Pairing of 12 active electrons in shells of a cubic grain: quasi-spin bounds

Above two frozen levels, the model keeps four levels at ε = 0, 2, 3, 5 (in model units), with room for Ω = 3, 3, 1, 6 time-reversed pairs. All 12 electrons are paired (seniority 0). With p_j pairs in level j, and S₊ = Σ S_j₊ creating a pair in any state,
H = 4 p₂ + 6 p₃ + 10 p₄ − G S₊S₋, G = 0.6.
Bound the lowest energy E in this sector.

Bounds are rounded outwards (lower ones down, upper ones up), and the terms that go into them to the safe side. Gaps come from the printed numbers, unless stated otherwise.

The levels are quasi-spins 3/2, 3/2, 1/2, 3, with S_j₊S_j₋ = p_j(Ω_j − p_j + 1). The Fermi sea p = (3, 3, 0, 0) gives E ≤ 12 − 0.6·(3·1 + 3·1) = 8.4. The total quasi-spin is ≤ 13/2, so its Casimir gives S₊S₋ ≤ 6·8 = 48 and E ≥ 12 − 0.6·48 = −16.8. The state φ that attains 48 fills each level to 6/13, and has energy (6/13)·78 − 28.8 ≤ 7.20.

Pair vibrations (RPA). Close the lowest three levels, with seven pairs and energy 18. Let b = S_j₋/√Ω_j above and S_j₊/√Ω_j below. Then b†b is at most the number of excitations and [b, b†] ≤ 1, so Bogoliubov's sum of squares for true bosons, if stable, still bounds H from below. Give the bosons the coupling 0.22, and bound the other 0.38 of G by the Casimir. The modes solve
3/z + 3/(z − 4) + 1/(z − 6) + 6/(10 − z) = 1/0.22.
At z = 6.873 the left side is at most 0.4365 + 1.0443 + 1.1455 + 1.9188 < 1/0.22, so this chemical potential is stable, and the roots below that are ≤ 0.603, 4.83 and 6.873. Their shifts from the closed levels give the zero-point energy, and the missing pair counts at the chemical potential, so E ≥ 18 − 6.873 − (0.603 − 0) − (4.83 − 4) − (6.873 − 6) − 0.38·48 ≥ −9.42.

Cauchy–Schwarz. Here the hole ordering S₊S₋ = S₋S₊ − 1 does better. With weights w = 0.22, 0.22, 0.13, 0.43 of sum 1, S₋S₊ ≤ Σ S_j₋S_j₊/w_j, so H ≥ Σ f_j(p_j) + 0.6 with convex f_j:
f₁ = −(0.6/0.22)(p + 1)(3 − p), increments −2.73, 2.73, 8.18
f₂ = 4 p − (0.6/0.22)(p + 1)(3 − p), increments 1.27, 6.73, 12.18
f₃ = 6 p − (0.6/0.13)(p + 1)(1 − p), increments 10.62
f₄ = 10 p − (0.6/0.43)(p + 1)(6 − p), increments 4.42, 7.21, 10.00, 12.79, 15.58, 18.37
The 6 smallest increments end at 7.21 (next: 8.18) and give p = (2, 2, 0, 2), so E ≥ −8.182 − 0.182 − 4.616 + 3.255 + 0.6 ≥ −9.13.

Barta. No off-diagonal element of H is positive, so E is at least the least local energy Hψ/ψ of any ψ > 0. With the amplitude Π x_j^p_j on each placement of the 6 pairs, Hψ/ψ = Σ 2ε_j p_j − G[6 + (Σ p_j/x_j)(Σ (Ω_j − p_j) x_j)]. For x = 1, 0.73, 0.51, 0.35, the five lowest of the 31 fillings p and the highest are
(3, 3, 0, 0): 12 − 0.6·(6 + 7.11·2.61) ≥ −2.74
(3, 2, 1, 0): 14 − 0.6·(6 + 7.701·2.83) ≥ −2.68
(0, 0, 0, 6): 60 − 0.6·(6 + 17.143·5.7) ≥ −2.23
(0, 0, 1, 5): 56 − 0.6·(6 + 16.247·5.54) ≥ −1.61
(3, 1, 1, 1): 20 − 0.6·(6 + 9.188·3.21) ≥ −1.30
(0, 3, 0, 3): 42 − 0.6·(6 + 12.682·4.56) ≥ 3.70
So E ≥ −2.74.

Two-level pieces. Write H as a sum of three pieces, each with one step of the spectrum and a share of G, so that E is at least the sum of their minima. With q pairs above level k, a piece is tridiagonal in q, for two quasi-spins that Perron–Frobenius makes maximal.
k | piece | quasi-spins | q | lowest ≥
1 | 4 q − 0.168 S₊S₋ | 3/2, 5 | 3 to 6 | 6.767
2 | 2 q − 0.15 S₊S₋ | 3, 7/2 | 0 to 6 | −2.552
3 | 4 q − 0.282 S₊S₋ | 7/2, 3 | 0 to 6 | −6.207
Piece 1 has diagonal (7.464, 10.624, 14.456, 18.96) and off-diagonal −0.168·(√84, √120, √90). Shifted by −6.767, its pivots are 0.697, 0.456, 0.254, 2.2 > 0.
Piece 2 has diagonal (−0.9, −0.55, 0.4, 1.95, 4.1, 6.85, 10.2) and off-diagonal −0.15·(√42, √120, √180, √192, √150, √72). Shifted by 2.552, its pivots are 1.65, 1.43, 1.06, 0.695, 0.437, 1.67, 12 > 0.
Piece 3 has diagonal (−3.384, −1.922, 0.668, 4.386, 9.232, 15.206, 22.308) and off-diagonal −0.282·(√72, √150, √192, √180, √120, √42). Shifted by 6.207, its pivots are 2.82, 2.26, 1.59, 0.986, 0.917, 11.0, 28 > 0.
Summing all three, E ≥ −2.00.

The projected BCS state (S₁₊ + 0.61 S₂₊ + 0.45 S₃₊ + 0.26 S₄₊)⁶|0⟩/6! has a squared norm of about 0.902, the t⁶ coefficient of (1 + t)³ (1 + 0.3721 t)³ (1 + 0.2025 t) (1 + 0.0676 t)⁶. It has ⟨p⟩ ≈ 2.48, 1.87, 0.454, 1.20 and, from unrounded values, Σ 2ε_j⟨p_j⟩ ≤ 22.1618 and ⟨S₊S₋⟩ ≥ 36.9445, so E ≤ 22.1618 − 0.6·36.9445 ≤ −0.004. Barta's least and greatest local energies Hψ/ψ for a converged ψ > 0 (31 components, 8 ms) give −0.036 ≤ E ≤ −0.035, with ⟨p⟩ ≈ 2.49, 1.87, 0.451, 1.19. That upper bound is a gain of 8.435 on the sea, of which this projected state misses 0.37%.

The column G = 0.6 gives the gap from each lower bound above to −0.035, as a share of that gain. The other two use their own gains, and retuned, unrounded bounds.
method | G = 0.15 | G = 0.6 | G = 2.4 | time
Casimir | 2774% | 199% | 28% | <1 ms
bosons | 27% | 111% | 19% | 40 ms
Cauchy–Schwarz | 483% | 108% | 49% | 20 ms
Barta | 256% | 32% | 1.4% | 10 ms
two-level pieces | 254% | 23% | 0.75% | 20 ms